Levels of a power plus a logarithm, bounded by its classical partition function

In the continuum in three dimensions, H = −∇² + V(r) (ħ = 1, mass ½), with V(r) = r + 15 ln r. Bound the lowest level E for ℓ = 7, 8 and 10, from integrals of the Boltzmann factor e^(−tV). Errors, in brackets, are relative to the kinetic energy.

Bounds are rounded outwards (lower ones down, upper ones up). Errors come from the printed numbers, unless stated otherwise.

Dividing out r^ℓ makes each of these levels a ground state in D = 3 + 2ℓ dimensions. There the classical partition function is Z = cJ/t^(D/2), with J = ∫r^(D−1) e^(−tV) dr and c = 2^(1−D)/Γ(D/2). Golden–Thompson gives e^(−tE) ≤ Z for every t (Symanzik's bound). One can instead bound the kinetic energy by the density's entropy (log-Sobolev), and then use Gibbs' variational principle. That raises the bound to E ≥ (D ln(e/2) − ln Z)/t, which is exact for an oscillator. For comparison, Hardy's inequality gives E ≥ min[V + 0.25(D − 2)²/r²]. From above, ψ = e^(−tV/2) has the energy ⟨V⟩ + 0.25t²⟨V′²⟩, where V′ = 15/r + 1. Integrals are enclosed in interval arithmetic, and errors are measured from the middle of a validated node count's interval.

For ℓ = 7, D = 17, c = 1/(518918400√π) and 26.892 < E < 26.893, with a kinetic energy near 8.90.
- Hardy's inequality gives the minimum of V + 56.25/r², at r ≈ 2.5, so E ≥ 25.24 (19%).
- Symanzik, at t = 0.98: J ≈ 1.222 and ln Z ≈ −20.267, so E ≥ 20.68 (70%).
- Log-Sobolev, at t = 0.94: J ≈ 2.187, so tE is at least about 5.216 + 19.331, and E ≥ 26.11 (8.8%). Numerically, Gibbs' step causes 91% of the unrounded error.
- The trial state, at t = 0.87: ⟨V⟩ ≈ 25.257 and ⟨V′²⟩ ≈ 39.452, so E ≤ 32.73 (66%).

The log-Sobolev bound in the other sectors:
ℓ | c | t | J | ln Z | lower
8 | 1/(17643225600√π) | 1.04 | 2.609 | −23.580 | 28.27 (7.5%)
10 | 1/(28158588057600√π) | 1.2 | 9.645 | −31.371 | 32.02 (5.7%)

The other two lower bounds, the trial state's upper bound, and the true level with its uncertified kinetic energy:
ℓ | Hardy | Symanzik | trial state | E between | ⟨T⟩
8 | 27.45 (17%) | 22.75 (68%) | 33.79 (53%) | 28.949 and 28.950 | 9.06
10 | 31.28 (14%) | 26.36 (66%) | 36.06 (37%) | 32.556 and 32.557 | 9.36

Hardy beats Symanzik for ℓ = 7, 8 and 10, but never beats log-Sobolev here.